The order of the low levels of two electrons on charges 3/2, 1, 1 and 1 (square, R = 2 bohr)

Two electrons move in the continuum around fixed point charges: X(1), X(2), X(3) and X(4) go round a square of side R, where R = 2. In atomic units Ĥ = h₁ + h₂ + 1/r₁₂, with h = −∇²/2 − (3/2)/r_X(1) − 1/r_X(2) − 1/r_X(3) − 1/r_X(4). Energies omit the Coulomb energy among the centres, 2·1/2 + 2·(3/2)/2 + 1/2.828 + (3/2)/2.828 ≈ 3.384. The point group is C2v, with X(1) at (0, 0, 1.26), X(2) at (0, 1.41, −0.16), X(3) at (0, 0, −1.57) and X(4) at (0, −1.41, −0.16). Levels are numbered 1¹A₁, 2¹A₁, … in each sector. How much of their order can be proved?

Bounds are rounded outwards (lower ones down, upper ones up). Gaps come from the printed numbers.

The states of h below −0.507 are counted by the eigenvalues above 1 of its Birman–Schwinger kernel. Expanding that in 1540 Sturmians, with a bound on the rest, shows that eigenvalue number 29 is at most 0.963, so there are only 28: 12×a₁ + 7×b₂ + 6×b₁ + 3×a₂. Gaussian orbitals |i⟩ approximate those, and 5×a₁ + 3×b₂ + b₁ + a₂ more allow for correlation. Bounds on their residuals prove h ≥ Σ eᵢ|i⟩⟨i| − 0.507(1 − P), where P projects on all 38. These are the main ones used below, with their radius about the centre of charge, their mean inverse distance from each kind of centre (which shows where they sit) and their e:

orbital | √⟨r²⟩ | ⟨1/r_X(1)⟩ | ⟨1/r_X(2)⟩ | ⟨1/r_X(3)⟩ | e
1a₁ | 1.45 | 1.23 | 0.62 | 0.48 | −2.6041
2a₁ | 1.77 | 0.81 | 0.57 | 0.86 | −2.0480
1b₂ | 1.86 | 0.51 | 0.83 | 0.48 | −1.8712
1b₁ | 2.19 | 0.51 | 0.46 | 0.43 | −1.4240
3a₁ | 2.2 | 0.54 | 0.62 | 0.80 | −1.4230
4a₁ | 3.0 | 0.47 | 0.41 | 0.37 | −1.1780
2b₂ | 2.7 | 0.47 | 0.44 | 0.41 | −1.0943

Without repulsion a configuration has its bare energy, the sum of its e. A state with an electron outside P is only known to lie above −2.6041 − 0.507 = −3.1111, a ceiling on every bound from these orbitals. Bazley's projection restores part of the repulsion: by Cauchy–Schwarz, 1/r₁₂ is at least the operator that is (Q r₁₂ Q)⁻¹ on a set Q of configurations and 0 elsewhere, so that replacement lowers every level. Here Q holds all 1444 products, and the true Ĥ in the same space gives upper bounds (20 s). Each gap is relative to the level's distance below the one-electron ion at −2.603.

level | leading configuration (uncertified) | its bare energy | lower | upper | gap
1¹A₁ | (1a₁)² 88% | −2.6041 − 2.6041 = −5.2082 | −4.557 | −4.532 | 1.3%
1³A₁ | 1a₁ 2a₁ 98% | −2.6041 − 2.0480 = −4.6521 | −4.227 | −4.221 | 0.37%
1³B₂ | 1a₁ 1b₂ 98% | −2.6041 − 1.8712 = −4.4753 | −4.038 | −4.031 | 0.49%
2¹A₁ | 1a₁ 2a₁ 80% | −2.6041 − 2.0480 = −4.6521 | −4.000 | −3.961 | 2.9%
1¹B₂ | 1a₁ 1b₂ 93% | −2.6041 − 1.8712 = −4.4753 | −3.918 | −3.899 | 1.5%
3¹A₁ | (2a₁)² 44% | −2.0480 − 2.0480 = −4.0960 | −3.654 | −3.642 | 1.2%
1³B₁ | 1a₁ 1b₁ 96% | −2.6041 − 1.4240 = −4.0281 | −3.615 | −3.600 | 1.5%
2³A₁ | 1a₁ 3a₁ 97% | −2.6041 − 1.4230 = −4.0271 | −3.610 | −3.599 | 1.1%
1¹B₁ | 1a₁ 1b₁ 89% | −2.6041 − 1.4240 = −4.0281 | −3.560 | −3.531 | 3.1%
2³B₂ | 2a₁ 1b₂ 97% | −2.0480 − 1.8712 = −3.9192 | −3.494 | −3.486 | 0.91%
4¹A₁ | (2a₁)² 45% | −2.0480 − 2.0480 = −4.0960 | −3.463 | −3.421 | 5.1%
2¹B₂ | 2a₁ 1b₂ 75% | −2.0480 − 1.8712 = −3.9192 | −3.445 | −3.432 | 1.6%
3³A₁ | 1a₁ 4a₁ 92% | −2.6041 − 1.1780 = −3.7821 | −3.425 | −3.418 | 0.86%
5¹A₁ | 1a₁ 4a₁ 80% | −2.6041 − 1.1780 = −3.7821 | −3.381 | −3.365 | 2.1%
3³B₂ | 1a₁ 2b₂ 92% | −2.6041 − 1.0943 = −3.6984 | −3.325 | −3.316 | 1.3%

The same calculation puts every other level at −3.275 or above, so exactly 8·1 + 7·3 = 29 states lie lower, counting each level's spin and spatial degeneracy. The proved order is 1¹A₁ < 1³A₁ < 1³B₂ < 2¹A₁ < 1¹B₂ < 3¹A₁ < {1³B₁, 2³A₁} < 1¹B₁ < 2³B₂ < {4¹A₁, 2¹B₂, 3³A₁} < 5¹A₁ < 3³B₂, with chains of overlapping enclosures in braces. Within braces, 2¹B₂ lies below 3³A₁. Repulsion puts 1³B₂ below 2¹A₁, although 1a₁ 1b₂ starts 0.1768 above 1a₁ 2a₁.

Separate Temple–Lehmann bounds with correlated Gaussians narrow 1¹A₁ to [−4.5354134, −4.5353537], 1³A₁ to [−4.2216525, −4.2216027] and 1³B₂ to [−4.0323234, −4.0322690].

Where one configuration makes up at least half of both a triplet and a singlet of the same symmetry, the best of these enclosures test Hund's rule. The means are those of the pure configuration in each spin:

configuration | levels | ⟨r₁₂⟩ | ⟨1/r₁₂⟩ | singlet − triplet | lower level
1a₁ 2a₁ | 1³A₁, 2¹A₁ | 2.53, 1.85 | 0.446, 0.763 | [0.2216027, 0.2606525] | triplet
1a₁ 1b₂ | 1³B₂, 1¹B₂ | 2.46, 1.97 | 0.461, 0.652 | [0.1142690, 0.1333234] | triplet
1a₁ 1b₁ | 1³B₁, 1¹B₁ | 2.56, 2.26 | 0.452, 0.563 | [0.040, 0.084] | triplet
2a₁ 1b₂ | 2³B₂, 2¹B₂ | 2.53, 2.25 | 0.449, 0.571 | [0.041, 0.062] | triplet
1a₁ 4a₁ | 3³A₁, 5¹A₁ | 2.99, 2.87 | 0.396, 0.492 | [0.037, 0.060] | triplet